Conditions for an energy difference from 2-RDM bounds: 6 electrons in 6 orbitals of aniline with its C6–H13 bond stretched to 2.50 Å

Aniline (C₆H₇N, SMILES Nc1ccccc1, with its heavy atoms numbered from the left), with its C6–H13 bond stretched from 1.08 to 2.50 Å. Bond lengths in Å: C2–C3 1.39; C3–C4, C4–C5, C5–C6, C6–C7 1.38. We keep 6 electrons in 6 localized RHF/6-31G orbitals, and freeze the other 44. Filled in the mean field: 1 = σ(C6–H13), 2 = π(C2–C3–C4), 3 = πx(C4–C5–C6). Empty: 4 = πx*(C5–C6–C7), 5 = πx*(C3–C4–C5), 6 = σ*(C6–H13).

H = Σ h_pq E_pq + ½ Σ (pq|rs)(E_pq E_rs − δ_qr E_ps), where E_pq = a_p†a_q + b_p†b_q, and a and b annihilate up and down electrons. Our bounds are for this finite model, defined by these rounded integrals, with h_pq = h_qp, (pq|rs) = (qp|rs) = (rs|pq) and all others zero. Repulsion integrals under 6 were replaced by their mean field. All energies are in millihartree.
h11 = −1484, h22 = −1584, h33 = −1730, h44 = −1353, h55 = −1307, h66 = −1432, h12 = −1, h16 = −216, h23 = −45, h24 = −46, h25 = 34, h34 = 21, h35 = −26, h45 = 9, h46 = −1
(11|11) = 418, (11|22) = 145, (11|33) = 220, (11|44) = 281, (11|55) = 160, (11|66) = 429, (22|22) = 400, (22|33) = 255, (22|44) = 232, (22|55) = 356, (22|66) = 164, (33|33) = 399, (33|44) = 349, (33|55) = 346, (33|66) = 257, (44|44) = 440, (44|55) = 267, (44|66) = 343, (55|55) = 442, (55|66) = 182, (66|66) = 480
(14|14) = 11, (16|16) = 173, (23|23) = 27, (24|24) = 23, (25|25) = 74, (34|34) = 71, (35|35) = 68, (45|45) = 32, (46|46) = 16
(11|16) = −17, (11|23) = −20, (11|24) = 34, (11|25) = −7, (11|34) = −43, (11|35) = 24, (11|45) = 10, (22|16) = 40, (22|23) = 16, (22|24) = −40, (22|25) = 39, (22|34) = 7, (22|35) = −43, (22|45) = −23, (33|16) = 77, (33|23) = 13, (33|24) = 19, (33|25) = −42, (33|34) = 38, (33|35) = 39, (33|45) = 52, (44|16) = 121, (44|23) = −25, (44|24) = 44, (44|25) = −8, (44|34) = −42, (44|35) = 45, (44|45) = 18, (55|16) = 45, (55|23) = 49, (55|24) = −23, (55|25) = −39, (55|34) = 45, (55|35) = −42, (55|45) = 18, (66|16) = 30, (66|23) = −26, (66|24) = 44, (66|25) = −8, (66|34) = −60, (66|35) = 28, (66|45) = 12
(13|14) = −6, (13|46) = −7, (14|36) = −6, (14|46) = 13, (16|23) = −12, (16|24) = 21, (16|34) = −32, (16|35) = 10, (23|24) = −8, (23|25) = −26, (23|34) = 19, (23|35) = −25, (24|25) = −18, (24|34) = −18, (24|35) = 13, (24|45) = 9, (25|34) = −10, (25|35) = 19, (25|45) = −22, (34|35) = 19, (34|45) = 27, (35|45) = 26, (36|46) = −8

Let Δ be the energy of the lowest doublet with 5 electrons less that of the lowest singlet with 6, which is an ionization energy within these orbitals. The difference of two lower bounds only estimates Δ. A rigorous window takes each lower bound against the other state's upper bound, so its width is the sum of the two gaps. Which conditions narrow it? The variational 2-RDM (two-electron reduced density matrix) lower bound, or bootstrap, is a semidefinite program. Its unknowns are the one- and two-body moments (expectation values), and it minimizes ⟨H⟩ under conditions that the true state meets. The moments that it finds, the minimizer, need not be those of any state. They can be taken real, and averaged over spin rotations. For an open shell, averaging over rotations makes the program smaller but the bound weaker. We start with the sum rules ⟨N⟩ = 6, ⟨E_pq N⟩ = 6⟨E_pq⟩ and ⟨S²⟩ = 0 for the singlet, or ⟨N⟩ = 5, ⟨E_pq N⟩ = 5⟨E_pq⟩ and ⟨S²⟩ = ¾ for the doublet, and with ⟨O†O⟩ ≥ 0 for every O that removes two electrons (the P condition), adds two (Q) or moves one (G). At each step we try further conditions, going on to larger ones, up to a limit, if none gains much. We shortlist them by their results, and from that list keep for both states the cheapest that narrows the window at least nine tenths as much as the best. Where a cost differs between the states we give the larger.

For orbital 1, say, α1 = a1†a1, β1 = b1†b1, α1′ = 1 − α1, n1 = E11, m1 = 2 − n1, q1 = n1 − 1, S1 is its spin, and z1, s1 and d1 project on zero, single and double occupation. Numbers are computed in floating point unless they are called proved. Proved bounds are rounded outwards. Unproved energies and gains can be off by 1 in their last digit, as we round them so that they add up. Working uses the printed numbers, an expectation value given without working uses the unrounded moments, and a 0 may be a small number rounded.

The upper bounds come from trial states. Their main configurations are given as the number of electrons in each orbital, with their weights rounded down.
With 6 electrons, the lowest singlet eigenvector is at −6045.737, with 222000 84.5%, 022002 12.0%, 202020 0.62%, 220200 0.48%, 220020 0.34%, 121101 0.27%.
With 5 electrons, the lowest doublet eigenvector is at −5719.999, with 221000 42.7%, 212000 36.1%, 021002 6.5%, 012002 5.6%, 121001 2.5%, 112001 1.3%.
They put Δ at 325.738.

Step 1. P, Q and G leave gaps of 5.221 and 8.708. So the difference of the two lower bounds has an error of −3.487, and the window on Δ has width 13.929.

We look at the singlet. We show a few of the moments, rounded, in units of 10⁻⁴. We mostly pick ones that differ a lot from the trial state's, or that a test below depends on.
moment | meaning | trial state | minimizer
m1m3 | holes in σ(C6–H13) times holes in πx(C4–C5–C6) | 102 | 325
m1n4 | holes in σ(C6–H13) times electrons in πx*(C5–C6–C7) | 93 | 300
m2n5 | holes in π(C2–C3–C4) times electrons in πx*(C3–C4–C5) | 396 | 578
m3n5 | holes in πx(C4–C5–C6) times electrons in πx*(C3–C4–C5) | 243 | 401
n4n5 | electrons in πx*(C5–C6–C7) times electrons in πx*(C3–C4–C5) | 66 | 297
E52² | a pair from π(C2–C3–C4) to πx*(C3–C4–C5) | −1688 | −1932
E41E63 | electrons from σ(C6–H13) to πx*(C5–C6–C7) and from πx(C4–C5–C6) to σ*(C6–H13) | 190 | 742
Against the trial state, the minimizer changes the terms of H that move no electrons by +6.76. Among the others, it saves most on moving two electrons from σ(C6–H13) and πx(C4–C5–C6) to πx*(C5–C6–C7) and σ*(C6–H13) (−2.49), then a pair from π(C2–C3–C4) to πx*(C3–C4–C5) (−1.80), then a pair from πx(C4–C5–C6) to πx*(C3–C4–C5) (−1.59).
With K = n4 + n5 + n6 electrons excited, ⟨K(K − 1)⟩/⟨K⟩ would be 1 for double excitations alone. It is 1.08 in the trial state and 1.33 in the minimizer, whose excitations come in larger bunches.

To find the numbered tests, we scan thousands of simple inequalities at the minimizer, and pick a few that it breaks, favouring short ones with a large estimated gain. For contrast, we sometimes add one that it meets.

(1) Let T = S4 + S5 + S6, the spin of πx*(C5–C6–C7), πx*(C3–C4–C5) and σ*(C6–H13), and X = s4 − s5 − s6. If just 4 is singly occupied, X = 1 and a spin is left over, so T² ≥ ¾. Otherwise X ≤ 0. So T² ≥ ¾X.
⟨T² − ¾X⟩ = ⟨(3/2) s5 + (3/2) s6 + 2 S4·S5 + 2 S4·S6 + 2 S5·S6⟩ = (3/2)(30) + (3/2)(66) + 2(−4) + 2(−53) + 2(−1) = 28, so it holds. The trial state gives 110.

(2) An odd number of electrons in π(C2–C3–C4), πx(C4–C5–C6) and πx*(C3–C4–C5) leaves a net spin. With Y = m2 + m3 − n5 − 1 and T = S2 + S3 + S5, Y + 2Tz is odd, so its square is at least 1, and averaging over rotations gives 3Y² + 4T² ≥ 3.
⟨Y²⟩ = ⟨1 − m2 − m3 + 3 n5 + 2 z2 + 2 z3 + 2 d5 + 2 m2m3 − 2 m2n5 − 2 m3n5⟩ = 10000 − 357 − 380 + 3(364) + 2(133) + 2(153) + 2(167) + 2(195) − 2(578) − 2(401) = 9693
⟨T²⟩ = ⟨¾ s2 + ¾ s3 + ¾ s5 + 2 S2·S3 + 2 S2·S5 + 2 S3·S5⟩ = ¾(91) + ¾(75) + ¾(30) + 2(−4) + 2(−26) + 2(−8) = 71
⟨3Y² + 4T² − 3⟩ = 3(9693) + 4(71) − 30000 = −637, which is impossible. The trial state gives 1.1.

We look at the doublet.
moment | meaning | trial state | minimizer
d5 | πx*(C3–C4–C5) doubly occupied | 129 | 258
z1 | σ(C6–H13) empty | 1283 | 1102
S1·S3 | spin correlation of σ(C6–H13) and πx(C4–C5–C6) | 10 | −285
S2·S6 | spin correlation of π(C2–C3–C4) and σ*(C6–H13) | −6 | 228
E61E43 | electrons from σ(C6–H13) to σ*(C6–H13) and from πx(C4–C5–C6) to πx*(C5–C6–C7) | 495 | 1244
Against the trial state, the minimizer changes the terms of H that move no electrons by −5.92. Among the others, it saves most on moving two electrons from σ(C6–H13) and πx(C4–C5–C6) to πx*(C5–C6–C7) and σ*(C6–H13) (−5.16), then a pair from πx(C4–C5–C6) to πx*(C5–C6–C7) (−3.45), then an electron from π(C2–C3–C4) to πx*(C5–C6–C7) (−2.83).

(3) W = 2 S3·S5 + S2·S5 vanishes unless πx*(C3–C4–C5) has an unpaired electron. If only orbital 3 has one too, W ≥ −3/2, and if only 2 has, W ≥ −¾. If both have, W is ¾ in the quartet and −¾ ± ½√3 in the doublets. So, rounding down, W ≥ −(13/8) s5.
⟨(13/8) s5 + 2 S3·S5 + S2·S5⟩ = (13/8)(44) + 2(−128) + (−80) = −264.5, which is impossible. The trial state gives 365.

(4) X = m1 − n6, or 2 less the electrons in σ(C6–H13) and σ*(C6–H13), takes integer values, so X² ≥ X.
⟨X⟩ = ⟨m1 − n6⟩ = 3706 − 2901 = 805
⟨X²⟩ = ⟨m1 + n6 + 2 z1 + 2 d6 − 2 m1n6⟩ = 3706 + 2901 + 2(1102) + 2(1221) − 2(5459) = 335
⟨½X(X − 1)⟩ = ½(335) − ½(805) = −235, which is impossible. The trial state gives 1.6.

Erdahl's T2 condition is ⟨O†O + OO†⟩ ≥ 0 for any sum O of products of a creator followed by two annihilators. The three-body terms cancel. T2′ extends T2 by letting each of its two squares add its own single annihilators, on any of the same orbitals, to O. Three sets in braces give the orbitals for each of O's three factors. Doublet or quartet limits O to that spin. We can ask that a few orbitals have a positive reduced density matrix, with only the electron numbers and spins that the other orbitals can complete. Its higher moments are new unknowns, shared with any other condition on those orbitals.
A condition's cost is its number of Lagrange multipliers: one for an equation or inequality, and r(r + 1)/2 for each spin block with r rows, which makes 2034 for P, Q and G. Its gain is the rise in the bound when we add it and solve again.
To search for good orbitals for a type of condition, we estimate the gains of many choices for one state, solve with up to three of the most promising, and list the best for that state. Other candidates may just take the orbitals of a numbered test. In all we solve with 10 conditions, and list 8.
condition | cost | singlet's gain | doublet's gain | error | width
(4) alone | 1 | 0.000 | 1.701 | −1.786 | 12.228
density matrix of {1,6} | 15 | 0.013 | 1.723 | −1.777 | 12.193
quartet T2 on {2,3,4,5}†{2,5}{3,5} | 78 | 0.769 | 1.062 | −3.194 | 12.098
density matrix of {2,3,5} | 105 | 1.842 | 2.357 | −2.972 | 9.730
density matrix of {4,5,6} | 105 | 0.043 | 0.061 | −3.469 | 13.825
(3) for every choice of orbitals | 120 | 0.051 | 0.184 | −3.354 | 13.694
T2′ on {2,5}†{2,3}{2,3,5} | 274 | 0.448 | 0.925 | −3.010 | 12.556
density matrices of {2,3,5}, {2,4,5} and {3,4,5} | 315 | 2.515 | 3.474 | −2.528 | 7.940
We keep the density matrices of {2,3,5}, {2,4,5} and {3,4,5}, and the gaps become 2.706 and 5.234.

Step 2. The doublet has the larger gap.
moment | meaning | trial state | minimizer
m1n4 | holes in σ(C6–H13) times electrons in πx*(C5–C6–C7) | 54 | 262
S1·S3 | spin correlation of σ(C6–H13) and πx(C4–C5–C6) | 10 | −296
S2·S6 | spin correlation of π(C2–C3–C4) and σ*(C6–H13) | −6 | 126
E31E63 | electrons from σ(C6–H13) to πx(C4–C5–C6) and from πx(C4–C5–C6) to σ*(C6–H13) | −980 | 64
E61E43 | electrons from σ(C6–H13) to σ*(C6–H13) and from πx(C4–C5–C6) to πx*(C5–C6–C7) | 495 | 1077

T1 is like T2, but for products of three annihilators. The negative eigenvalues of the whole T1 matrix, over spin orbitals, add up to −2319 in those units, with most weight on products of the orbitals 136 (30%), 126 (17%), 116 (11%) and 236 (4%). Those of T2 add up to −7994, led by 6†16 (7%), 6†36 (7%), 6†26 (5%) and 1†13 (4%).

(5) This tests the amplitude for moving an electron from σ(C6–H13) to σ*(C6–H13) with the T2 operators u = b6†a1a6, v = b4†a1a4 and w = b3†a3a6, writing (u,v) for ⟨u†v + vu†⟩.
(u,u) = ⟨α1α6β6′ + α1′α6′β6⟩ = ⟨½ n6 − d6 + ⅔ S1·S6⟩ = ½(2946) − 1260 + ⅔(−283) ≈ 24.3
(v,v) = ⟨α1α4β4′ + α1′α4′β4⟩ = ⟨½ n4 − d4 + ⅔ S1·S4⟩ = ½(224) − 50 + ⅔(21) = 76
(w,w) = ⟨α3β3′α6 + α3′β3α6′⟩ = ⟨½ s3 + ⅔ S3·S6⟩ = ½(5105) + ⅔(36) = 2576.5
(u,v) = ⟨−a4†b6†b4a6⟩ = ⟨⅔ S4·S6⟩ = ⅔(−60) = −40
(u,w) = ⟨−a3†b6†b3a1⟩ = ⟨−⅙ E61 − ⅙ E61q3 − ⅓ E31E63⟩ = −⅙(1433) − ⅙(448) − ⅓(64) ≈ −335
(v,w) = 0
For O = 10u + 4v + w, (O,O) = 100(24.3) + 16(76) + 2576.5 + 80(−40) + 20(−335) + 8(0) = −3677.5, which is impossible. The trial state gives 2634. Mixing in 3677.5/6311.5 ≈ 58% of the trial state would repair it, so alone it can close at most that much of the gap.

(6) An odd number of electrons in πx*(C5–C6–C7) and σ*(C6–H13) leaves a net spin. With Y = 2 m1 − n4 − n6 − 1 and T = S4 + S6, Y + 2Tz is odd, so 3Y² + 4T² ≥ 3.
⟨Y²⟩ = ⟨1 + 3 n4 + 3 n6 + 8 z1 + 2 d4 + 2 d6 − 4 m1n4 − 4 m1n6 + 2 n4n6⟩ = 10000 + 3(224) + 3(2946) + 8(1194) + 2(50) + 2(1260) − 4(262) − 4(5514) + 2(196) = 8970
⟨T²⟩ = ⟨¾ s4 + ¾ s6 + 2 S4·S6⟩ = ¾(125) + ¾(426) + 2(−60) ≈ 293
⟨3Y² + 4T² − 3⟩ = 3(8970) + 4(293) − 30000 = −1918, which is impossible. The trial state gives 905. So alone it can close at most 1918/2823 ≈ 68% of the gap.

Braces limit O to some orbitals.
We solve with 14 conditions, and list 8.
condition | cost | singlet's gain | doublet's gain | error | width
(5) alone | 1 | 0.000 | 0.048 | −2.480 | 7.892
(6) alone | 1 | 0.000 | 0.432 | −2.096 | 7.508
(5) with any coefficients | 6 | 0.009 | 0.060 | −2.477 | 7.871
density matrix of {1,5} | 15 | 0.000 | 0.000 | −2.528 | 7.940
T1 on {1,4,6} | 37 | 0.256 | 0.580 | −2.204 | 7.104
quartet T2 on {2,3,4,5} | 300 | 0.310 | 0.558 | −2.280 | 7.072
density matrices of {1,3,4}, {1,3,6} and {1,4,6} | 315 | 0.554 | 1.262 | −1.820 | 6.124
density matrices of {1,2,6}, {1,3,6} and {1,4,6} | 315 | 0.533 | 1.248 | −1.813 | 6.159
We keep the density matrices of {1,3,4}, {1,3,6} and {1,4,6}, and the gaps become 2.152 and 3.972.

Step 3. The doublet has the larger gap.
moment | meaning | trial state | minimizer
q3 | excess electrons in πx(C4–C5–C6) | 4283 | 4337
S1·S2 | spin correlation of σ(C6–H13) and π(C2–C3–C4) | 6 | −58
S2·S4 | spin correlation of π(C2–C3–C4) and πx*(C5–C6–C7) | −5 | −35
S2·S6 | spin correlation of π(C2–C3–C4) and σ*(C6–H13) | −6 | 99
E61E43 | electrons from σ(C6–H13) to σ*(C6–H13) and from πx(C4–C5–C6) to πx*(C5–C6–C7) | 495 | 921

(7) An odd number of electrons in π(C2–C3–C4), πx(C4–C5–C6), πx*(C5–C6–C7) and πx*(C3–C4–C5) leaves a net spin. With Y = q2 + q3 + n4 + n5 − 1 and T = S2 + S3 + S4 + S5, Y + 2Tz is odd, so 3Y² + 4T² ≥ 3.
⟨Y²⟩ = ⟨3 − 2 q2 − 2 q3 − n4 − n5 − s2 − s3 + 2 d4 + 2 d5 + 2 q2q3 + 2 q2n4 + 2 q2n5 + 2 q3n4 + 2 q3n5 + 2 n4n5⟩ = 156
⟨T²⟩ = ⟨¾ s2 + ¾ s3 + ¾ s4 + ¾ s5 + 2 S2·S3 + 2 S2·S4 + 2 S2·S5 + 2 S3·S4 + 2 S3·S5 + 2 S4·S5⟩ = 7279
⟨3Y² + 4T² − 3⟩ = 3(156) + 4(7279) − 30000 = −416, which is impossible. The trial state gives 43.

We solve with 25 conditions, and list 11.
condition | cost | singlet's gain | doublet's gain | error | width
(7) alone | 1 | 0.000 | 0.283 | −1.537 | 5.841
density matrix of {1,2} | 15 | 0.000 | 0.000 | −1.820 | 6.124
quartet T2 on {3,4,6}†{1,4,6}{3,4,6} | 171 | 0.323 | 0.044 | −2.099 | 5.757
T1 on {2,3,4,5} | 220 | 0.344 | 0.619 | −1.545 | 5.161
quartet T2 on {2,3,4,6}†{1,4,6}{3,4,6} | 300 | 0.350 | 0.048 | −2.122 | 5.726
T2′ on {2,3,4,5}†{1}{1,6} | 310 | 0.298 | 0.022 | −2.096 | 5.804
density matrices of {1,2,6}, {1,5,6} and {2,3,4} | 315 | 0.109 | 0.450 | −1.479 | 5.565
T2 on {1,6}†{2,3,5}{2,3,4,5} | 543 | 0.337 | 0.137 | −2.020 | 5.650
T1 on {1,2,3,4,5} | 875 | 0.382 | 0.671 | −1.531 | 5.071
T2′ on {3,4,5,6}†{1,2,3}{1,2,3} | 1254 | 0.130 | 0.610 | −1.340 | 5.384
density matrices of {1,3,4,6} and {2,3,4,5} | 1720 | 1.042 | 2.139 | −0.723 | 2.943
We keep the density matrices of {1,3,4,6} and {2,3,4,5}, and the gaps become 1.110 and 1.833.

Step 4. The doublet has the larger gap.
moment | meaning | trial state | minimizer
S1·S2 | spin correlation of σ(C6–H13) and π(C2–C3–C4) | 6 | −75
S2·S6 | spin correlation of π(C2–C3–C4) and σ*(C6–H13) | −6 | 58
S5·S6 | spin correlation of πx*(C3–C4–C5) and σ*(C6–H13) | −1 | 33
E61E42 | electrons from σ(C6–H13) to σ*(C6–H13) and from π(C2–C3–C4) to πx*(C5–C6–C7) | −249 | −585
E61E43 | electrons from σ(C6–H13) to σ*(C6–H13) and from πx(C4–C5–C6) to πx*(C5–C6–C7) | 495 | 719

We solve with 16 conditions, and list 8.
condition | cost | singlet's gain | doublet's gain | error | width
T2′ on {1,2} | 81 | 0.000 | 0.000 | −0.723 | 2.943
density matrix of {1,2,3} | 105 | 0.007 | 0.014 | −0.716 | 2.922
T1 on {1,2,3,6} | 220 | 0.001 | 0.012 | −0.712 | 2.930
density matrices of {1,2,3}, {1,2,4}, {1,2,6} and {1,5,6} | 420 | 0.012 | 0.038 | −0.697 | 2.893
T1 on {1,2,3,4,6} | 875 | 0.095 | 0.073 | −0.745 | 2.775
all of T1 | 2695 | 0.211 | 0.099 | −0.835 | 2.633
quartet T2 | 4095 | 0.258 | 0.184 | −0.797 | 2.501
T2 on {1,2,3,4,5,6}†{1,2,3,6}{2,3,5,6} | 11421 | 0.340 | 0.274 | −0.789 | 2.329
We keep T2 on {1,2,3,4,5,6}†{1,2,3,6}{2,3,5,6}, and the gaps become 0.770 and 1.559.

Step 5. The doublet has the larger gap.
moment | meaning | trial state | minimizer
n5n6 | electrons in πx*(C3–C4–C5) times electrons in σ*(C6–H13) | 168 | 90
S1·S2 | spin correlation of σ(C6–H13) and π(C2–C3–C4) | 6 | 23
S4·S6 | spin correlation of πx*(C5–C6–C7) and σ*(C6–H13) | −10 | −29
E61E42 | electrons from σ(C6–H13) to σ*(C6–H13) and from π(C2–C3–C4) to πx*(C5–C6–C7) | −249 | −501
E61E43 | electrons from σ(C6–H13) to σ*(C6–H13) and from πx(C4–C5–C6) to πx*(C5–C6–C7) | 495 | 679

condition | cost | singlet's gain | doublet's gain | error | width
density matrices of {1,2,3}, {1,2,4}, {1,2,5} and {1,2,6} | 420 | 0.001 | 0.004 | −0.786 | 2.324
all of T1 | 2695 | 0.025 | 0.023 | −0.791 | 2.281
quartet T2 | 4095 | 0.069 | 0.127 | −0.731 | 2.133
T2′ on {1,2,3,4,6} | 10455 | 0.242 | 0.895 | −0.136 | 1.192
We keep T2′ on {1,2,3,4,6}, and the gaps become 0.528 and 0.664.

For comparison, P, Q and G would leave 1.382 and 3.398 with all of T1 at a cost of 2695, or 0.153 and 0.636 with all of T2′ at a cost of 30201.

For the member of the multiplet with Sz = S, which S₊ annihilates, instead of the average over rotations, P, Q and G alone would cost 5772 and leave an energy gap of 3.707 for the doublet.

For the conditions that we kept, the Lagrange multipliers write H as a constant plus terms with nonnegative expectation values (a sum-of-squares certificate, too long to print). Rounding them and the trial states, checking in exact arithmetic and rounding the result outwards proves −6046.265 ≤ E(singlet) ≤ −6045.736 and −5720.663 ≤ E(doublet) ≤ −5719.998.
So 325.073 ≤ Δ ≤ 326.267.